Weighted clusters for the spin-1 XXZ model on a six-coordinated tetragonal net, J = (0.5, 1, 1), Δ = 0.5

Spins 1 sit on an infinite six-coordinated tetragonal net. Its 3D cell has four sites (A1 to A4), and A2(0,−1,−1) is A2 shifted by (0,−1,−1) cells. Each cell's twelve bonds form three symmetry classes:
class 1, J₁ = 0.5: A1–A2, A1–A4, A2–A3, A3–A4 (making squares)
class 2, J₂ = 1: A1–A2(0,−1,−1), A1–A4(1,0,−1), A2–A3(1,0,1), A3–A4(0,1,−1) (making squares)
class 3, J₃ = 1: A1–A2(0,0,−1), A1–A4(0,0,−1), A2–A3(0,0,1), A3–A4(0,0,−1) (making squares)
H = Σ J (SˣᵢSˣⱼ + SʸᵢSʸⱼ + Δ SᶻᵢSᶻⱼ) counts each bond once, with Δ = 0.5 and ħ = 1. Bound the ground-state energy per site, e.

Bounds are rounded outwards (lower ones down, upper ones up), and the levels in the term-by-term sum down. Unless stated otherwise, gaps and percentages come from the printed numbers.

Let t₁, t₂, t₃ be the means of ⟨SˣSˣ + SʸSʸ⟩ over each class and z₁, z₂, z₃ those of ⟨SᶻSᶻ⟩ over each class. Then e = 0.5 t₁ + t₂ + t₃ + 0.25 z₁ + 0.5 z₂ + 0.5 z₃. One bond splits by its total Sᶻ, with levels −0.125 ± √0.515625, −0.25, −0.5, 0.5, 0.25 in class 1; −0.25 ± √2.0625, −0.5, −1, 1, 0.5 in classes 2 and 3. Term by term, e ≥ −0.8431 − 2 × 1.6862 = −4.2155.

Any state bounds e from above. These repeat a unit along the given cell vectors, perhaps with commuting or disjoint gates on top, so that interval arithmetic can evaluate them on the infinite lattice.
optimized unit | repeated by | e ≤
four unentangled spins | (1,0,0) (0,1,0) (0,0,1) | −2.5 + 10⁻⁶
four spins with 12 commuting gates exp(−iθSᶻSᶻ), one a bond, in local axes | (1,0,0) (0,1,0) (0,0,1) | −2.6357
two 10-site clusters | (1,1,−1) (1,−1,0) (0,1,2) | −2.5837
two 10-site clusters joined by four 3-site and four 2-site gates | (1,1,−2) (1,0,1) (1,−1,−1) | −2.6254

For Anderson's cluster bound, spread one cell's total couplings, 2 for t₁, 4 for t₂, 4 for t₃, 1 for z₁, 2 for z₂ and 2 for z₃, over the matching terms in a cluster, to make an operator W. Averaged over its symmetry copies, ⟨W⟩ = 4e in the ground state, so e ≥ λ/4 for its lowest eigenvalue λ. The weights can be tuned, and other terms added with weights that cancel over equivalent places, since neither changes that average. These are four of 20 clusters tried with tuned weights, each the best trade-off of bound and simplicity in its size range, except II, picked as a weaker contrast:
I, a square with three of its 14 neighbours: A1, A2, A3, A2(0,0,−1), A4, A1(0,1,0), A3(1,0,0)
II, a square with three of its 14 neighbours: A1, A2, A3, A4(0,0,−1), A4, A4(1,0,−1), A4(0,1,−1)
III, a square with four of its 14 neighbours: A1, A2, A3, A2(0,0,−1), A4(0,0,−1), A4, A1(0,1,0), A3(1,0,0)
IV, A1 with its six neighbours and two further sites: A1, A2(0,0,−1), A4(0,0,−1), A3, A1(0,0,−1), A2, A4, A2(0,−1,−1), A4(1,0,−1)

The table has certified lower bounds on e, with the number of free weights in brackets. The gap is from a row's best bound to the best trial state's energy, relative to that energy's magnitude, 2.6357.
cluster | sites | bonds by class | equal weights | tuned weights | added one- and two-site terms | added three-site terms | gap | seconds
I | 7 | 4+2+2 | −2.9048 | −2.9048 (2) | −2.8950 (10) | −2.8950 (22) | 9.8% | 1
II | 7 | 4+2+2 | −3.0038 | −3.0038 (2) | −2.9629 (10) | −2.9629 (22) | 12% | 1
III | 8 | 4+2+4 | −2.9317 | −2.8717 (4) | −2.8514 (23) | not run | 8.2% | 3
IV | 9 | 6+2+4 | −2.8770 | −2.8025 (6) | −2.7735 (26) | not run | 5.2% | 13
On IV, tuned weights close 31% of the gap from −2.8770 and added one- and two-site terms 12%.

Number the sites of IV from 1 to 9. Each row's terms share its weight evenly.
for | terms | equal weight | mean in a ground state of that W | tuned weight
t₁ | 1–6, 1–7 | 2/3 | −0.944 | 2
t₁ | 2–5, 3–5 | 2/3 | −1.082 | 0.1
t₁ | 4–6, 4–7 | 2/3 | −1.032 | −0.1
t₂ | 1–8, 1–9 | 4 | −1.145 | 4
t₃ | 1–2, 1–3 | 2 | −0.964 | 3.8
t₃ | 2–4, 3–4 | 2 | −1.115 | 0.2
z₁ | 1–6, 1–7 | 1/3 | −0.018 | 0.8
z₁ | 2–5, 3–5 | 1/3 | −0.135 | 0.2
z₁ | 4–6, 4–7 | 1/3 | −0.085 | 0
z₂ | 1–8, 1–9 | 2 | −0.193 | 2
z₃ | 1–2, 1–3 | 1 | −0.080 | 1.5
z₃ | 2–4, 3–4 | 1 | −0.187 | 0.5
Equal weights let t₃ be −1.115 on 2–4 but −0.964 on the equivalent 1–2. Tuning gives these two terms the weights 0.10 and 1.9, and both means become −1.067 in a mixture of the tuned W's lowest states. For total Sᶻ = 0, 1, 2, 3, 4, W's lowest levels are −11.2104, −11.2006, −11.1322, −10.9119, −10.4850, and no other sector goes below the least of them. With these rounded weights, interval Cholesky factorization proves W ≥ −11.2105, so e ≥ −2.8027. The table's −2.8025 comes from a separate certificate, with the weights tuned to seven decimals.

That optimum still tells apart operators that the lattice makes equivalent. Added terms equalize the sets (a), (b) and (c) in turn, each the best of up to four tried, using eight of the 20 further free weights.
set | added terms | mean just before its turn | weight
(a) | SˣSˣ + SʸSʸ on 1–4 | 0.923 | −0.6
(a) | SˣSˣ + SʸSʸ on 2–3 | 1.030 | 0.3
(a) | SˣSˣ + SʸSʸ on 6–7 | 1.083 | 0.3
(b) | (Sᶻ₁)² | 0.518 | 1
(b) | (Sᶻ₂)², (Sᶻ₃)² | 0.475 | −0.3
(b) | (Sᶻ₄)² | 0.505 | −0.1
(b) | (Sᶻ₅)² | 0.411 | 0
(b) | (Sᶻ₆)², (Sᶻ₇)² | 0.435 | −0.3
(b) | (Sᶻ₈)², (Sᶻ₉)² | 0.476 | −0.3
(c) | SˣSˣ + SʸSʸ on 1–5 | 0.947 | −0.6
(c) | SˣSˣ + SʸSʸ on 2–6, 3–7 | 1.051 | 0.6
The twelve earlier weights are now 2.9, −0.4, −0.5, 4, 3.8, 0.2, 0.6, 0.2, 0.2, 2, 2.2, −0.2. With this rounding, W ≥ −11.1022, so e ≥ −2.7756, a gain of 0.0271. With unrounded weights, the three steps bring 45%, 27% and 27% of the gain (99% in all, owing to rounding). The table's −2.7735 comes from a separate certificate, with all 26 free weights tuned to seven decimals.

The best lower bound is the table's entry for IV with added one- and two-site terms, whose certificate isn't printed. So −2.7735 ≤ e ≤ −2.6357, which is 0.1357 to 0.2735 below the unentangled state's −2.5. Quantum Monte Carlo on 1152 sites at temperature 1/20 gives an uncertified −2.6542 ± 0.0005, 87% of the way from the lower bound to the upper.
uncertified mean | optimum of cluster IV | best trial state | difference × coefficient in e
t₁ | −1.0250 | −0.9821 | 0.0215
t₂ | −1.0802 | −1.0284 | 0.0518
t₃ | −1.0704 | −1.0284 | 0.0420
z₁ | −0.0472 | −0.0371 | 0.0025
z₂ | −0.0946 | −0.0786 | 0.0080
z₃ | −0.1026 | −0.0786 | 0.0120
The last column adds up to 0.1378, which is cluster IV's gap.

Retuning cluster I, without added terms, at other values of Δ gives these bounds, beside some of its uncertified means:
Δ | e ≥ | z₁ | z₂ | z₃
−0.1 | −2.7112 | −0.11 | −0.12 | −0.10
0.1 | −2.7696 | −0.12 | −0.13 | −0.11
0.3 | −2.8336 | −0.13 | −0.14 | −0.13
0.7 | −2.9863 | −0.19 | −0.18 | −0.17
0.9 | −3.0856 | −0.26 | −0.21 | −0.22
1.3 | −3.6944 | −0.89 | −0.84 | −0.81
Used as a trial state at another Δ, the original ground state has energy e + (0.5 z₁ + z₂ + z₃)(Δ − 0.5), which can't be below that row's bound. Since e ≤ −2.6357, Δ = 0.9 gives 0.5 z₁ + z₂ + z₃ ≥ (−3.0856 + 2.6357)/0.4 ≥ −1.125 and Δ = −0.1 gives 0.5 z₁ + z₂ + z₃ ≤ (−2.7112 + 2.6357)/(−0.6) ≤ 0.126.